Four bosons in a triple well, in one dimension

Four bosons (ħ = m = 1) move in the continuum on the whole line, in the potential v(x) = −6/cosh²(x + 2) − 5/cosh²(x) − 5/cosh²(x − 2). They have the softened dipolar repulsion w(r) = 2/(r² + 0.5625)^(3/2). E is the lowest level, and E′ the second level.

Bounds, including those on v, orbital energies and Onsager's cost, are rounded outwards (lower ones down, upper ones up). Gaps come from the printed numbers.

Cutting the line at ±10 with Neumann conditions can only lower E, and v ≥ −0.001 outside. With one, two, three or four particles out there, their repulsion dropped and the rest bounded as below, the energy is at least −13.336 − 0.001 = −13.337, −9.700 − 2 × 0.001 = −9.702, −5.222 − 3 × 0.001 = −5.225 or −4 × 0.001 = −0.004. So a lower bound for |x| < 10 holds on the whole line, up to −13.337.

Inside the cuts, orbitals 1 to 4 have energies of at least −5.222, −4.715, −4.130, −3.013. Dropping w gives E ≥ −4 × 5.222 = −20.888.

Onsager: w is positive definite, so the four particles with countercharges 0.9, 1 and 0.7 at −2, 0 and 2 have energy ≥ 0, self-terms included. In place of their repulsion, v gains 0.9w(|x + 2|) + w(|x|) + 0.7w(|x − 2|), at a cost of ½(4 + 0.9² + 1² + 0.7²)w(0) + 1.6w(2) + 0.63w(4) ≤ 15.281. The new levels inside the cuts give E ≥ −4 × 2.082 − 15.281 = −23.609, worse than dropping w.

A preliminary trial state gives E ≤ −15.52. Bazley's inequality w ≥ P[P(w + c)⁻¹P]⁻¹P − c holds for any projection P and shift c > 0. If P keeps the orbital products with energy under the cutoff −15.52 + 6c, all others stay at or above −15.52, and a finite matrix gives the bound. Projected singly, the pairs in the orbitals (1,1,1,1), even or odd under exchange, would trade means for harmonic means:
pair | number | ⟨w⟩ | 1/⟨1/(w + 0.15)⟩ − 0.15
(1,1) even | 6 | 1.991 | 0.742
First order is about −20.888 + 6 × 1.991 ≈ −8.942. The cutoff −14.62 keeps 65 states and gives −16.022. The best trial state's main configurations in the first eight orbitals have these uncertified weights.
orbitals | energy | in that matrix's lowest state | in the best trial state
(1,1,1,3) | −3 × 5.222 − 4.130 = −19.796 | 0.3295 | 0.3024
(1,1,1,2) | −3 × 5.222 − 4.715 = −20.381 | 0.1954 | 0.1787
(1,1,2,3) | −2 × 5.222 − 4.715 − 4.130 = −19.289 | 0.1090 | 0.1224
(1,2,2,2) | −5.222 − 3 × 4.715 = −19.367 | 0.0881 | 0.0770
(1,1,2,2) | −2 × 5.222 − 2 × 4.715 = −19.874 | 0.0357 | 0.0403
(1,1,3,4) | −2 × 5.222 − 4.130 − 3.013 = −17.587 | 0.0334 | 0.0327
(1,1,1,1) | −4 × 5.222 = −20.888 | 0.0369 | 0.0312
all others | – | 0.1720 | 0.2153

Rayleigh–Ritz with walls at ±10 gives upper bounds, and gaps are relative to w's effect, 5.21.
c | cutoff | Neumann states | lower | upper | gap | time
0.15 | −14.62 | 65 | −16.03 | −15.48 | 11% | 70 ms
0.5 | −12.52 | 184 | −15.78 | −15.60 | 3.5% | 0.11 s
1 | −9.52 | 548 | −15.712 | −15.674 | 0.73% | 0.27 s
1.5 | −6.52 | 1468 | −15.694 | −15.680 | 0.27% | 1.5 s
So −15.694 ≤ E ≤ −15.680. Removing particles in turn leaves three particles in [−13.33379, −13.33306], costing 2.34621 to 2.36094, then two particles in [−9.69958, −9.69957], costing 3.63348 to 3.63422, then one particle in [−5.22150, −5.22149], costing 4.47807 to 4.47809.

The same method encloses the other states.
state | bound without w (inside the cuts) | main orbitals and weight | lower | upper | minus E
second level | −20.381 | (2,2,2,2), 17% | −14.908 | −14.864 | [0.772, 0.830]
third level | −19.874 | (1,1,3,3), 35% | −14.090 | −14.030 | [1.590, 1.664]

Other repulsions give:
w | E | E′ − E
0.2/(r² + 0.5625)^(3/2) | [−19.8858, −19.8815] | [0.4846, 0.4934]
0.5/(r² + 0.5625)^(3/2) | [−18.846, −18.834] | [0.537, 0.563]
1/(r² + 0.5625)^(3/2) | [−17.641, −17.594] | [0.707, 0.806]
3/(r² + 0.5625)^(3/2) | [−14.153, −14.131] | [0.726, 0.801]